Quantum bond vibrations in acenaphthylene, C₁₂H₈

In a Su–Schrieffer–Heeger model without Coulomb terms, 12 π electrons in all, each of spin ½, move on 12 carbon atoms, bonded along 1–2–3–4–5–6–7–8–9–10–11–12–3, 1–11, 7–12. The one-electron matrix h has −t on each of the 14 bonds, and each t is the coordinate of its own untruncated oscillator, with the potential (t − 1)²/κ and the quantum ω. In units of an unstrained bond's hopping, κ = 0.6 and ω = 0.05. Enclose the ground energy E, counted from the free oscillators' zero-point energy.

Bounds are rounded outwards (lower ones down, upper ones up), and both terms of a bond's energy are rounded so as to lower it. The tables' gaps come from the printed numbers.

At t = 1, det(x + h) = (x − 1)(x + 1)(x⁵ + x⁴ − 4x³ − 3x² + 3x + 1)(x⁵ − x⁴ − 8x³ + 7x² + 13x − 9). The occupied Hückel levels are −2.471, −1.688, −1.683, −1.000, −0.831, −0.638, which before rounding give −16.619. A Lewis structure that doubles 1–2, 3–12, 4–5, 6–7, 8–9, 10–11, at t = 1.6, gives E ≤ −6·2.6 = −15.6.

At any geometry the electrons' energy is at least −tr|X|, with X = h − μ, and tr|X| ≤ tr(A + XA⁻¹X)/2 for every matrix A > 0. That is quadratic in the t's, so H lies above a set of softened harmonic oscillators. For μ = 0 and a diagonal A, each atom adds −A/2. A bond gains −ct², with c the mean of 1/A on its two atoms, and its ground energy is −c/(1 − κc) + (ω/2)(√(1 − κc) − 1).
A = 2.1, as in McClelland's bound, gives E ≥ −12·1.05 − 14(0.6667 + 0.0039) = −21.9884. Better, take A = 2 on the eight atoms with two bonds and 2.4 on the four atoms with three bonds:
five bonds of type 2–2: c = 1/2, 1 − κc = 7/10, energy −0.7143 − 0.0041
six bonds of type 2–3: c = 11/24, 1 − κc = 29/40, energy −0.6322 − 0.0038
three bonds of type 3–3: c = 5/12, 1 − κc = 3/4, energy −0.5556 − 0.0034
So E ≥ −(8·2 + 4·2.4)/2 − 5·0.7184 − 6·0.636 − 3·0.559 = −21.885.

From above, relaxing the bonds to t = 1 + κp, with p the bond order, moves the levels to −3.31, −2.32, −2.29, −1.35, −1.12, −0.98, at an elastic cost of 3.075. From the unrounded levels, that determinant gives E ≤ −19.673, and mixing in states with one phonon and one electron–hole pair gives E ≤ −19.693 (0.1 s). The unrounded levels' HOMO–LUMO gap goes from 0.922 to 1.470. The tables give upper minus lower bound relative to the upper bound's gain over Hückel, here 3.074. The choice A = |X|, with μ at the Fermi level, makes the inequality exact at one geometry. At the relaxed one its diagonal is 1.76, 1.76, 2.10, 1.78, 1.87, 1.77, 2.15, 1.77, 1.87, 1.78, 2.10, 2.05. The first two rows are worked above, and each later bound is a separate certificate with a full matrix A.
A | E ≥ | gap
a number | −21.9884 | 75%
by number of bonds | −21.885 | 71%
|X| with every t ≈ 1.36 | −19.834 | 4.6%
|X| at the relaxed geometry | −19.756 | 2.0%
optimized (90 ms) | −19.754 | 2.0%

At the relaxed geometry the comparison potential touches the true one and is convex, so for classical nuclei that geometry is the global minimum (to 10⁻⁶ in energy). The optimized A leaves frequencies of 0.67, 0.70, 0.71, 0.72, 0.74, 0.76, 0.76, 0.78, 0.80, 0.81, 0.83, 0.84, 0.85, 0.86 times ω. Against the determinant it loses 0.081, 0.51% of that in the potential's minimum and 99.49% in zero-point energy, while the phonon admixture gains 0.020. Uncertified:
bonds | Hückel p | relaxed t | mean t in the lower bound
1–2 | 0.80 | 1.51 | 1.50
1–11, 2–3 | 0.46 | 1.24 | 1.24
3–4, 10–11 | 0.63 | 1.40 | 1.40
3–12, 11–12 | 0.51 | 1.31 | 1.31
4–5, 9–10 | 0.63 | 1.36 | 1.36
5–6, 8–9 | 0.70 | 1.44 | 1.43
6–7, 7–8 | 0.55 | 1.32 | 1.32
7–12 | 0.53 | 1.33 | 1.33

one change | range of relaxed t | E ≥, relaxed A | E ≥, optimized A | E ≤ | gap
ω = 0.03 | as above | −19.723 | −19.722 | −19.685 | 1.2%
ω = 0.3 | as above | −20.164 | −20.143 | −19.783 | 11%
ω = 0.5 | as above | −20.491 | −20.442 | −19.843 | 19%
ω = 1 | as above | −21.308 | −21.151 | −19.964 | 35%
κ = 0.1 | 1.05 to 1.08 | −17.142 | −17.142 | −17.129 | 2.5%
κ = 0.2 | 1.09 to 1.16 | −17.665 | −17.664 | −17.641 | 2.3%
κ = 0.3 | 1.13 to 1.25 | −18.187 | −18.186 | −18.153 | 2.2%
κ = 1.2 | 1.41 to 2.06 | −22.907 | −22.903 | −22.800 | 1.7%
κ = 1.5 | 1.48 to 2.35 | −24.493 | −24.488 | −24.368 | 1.5%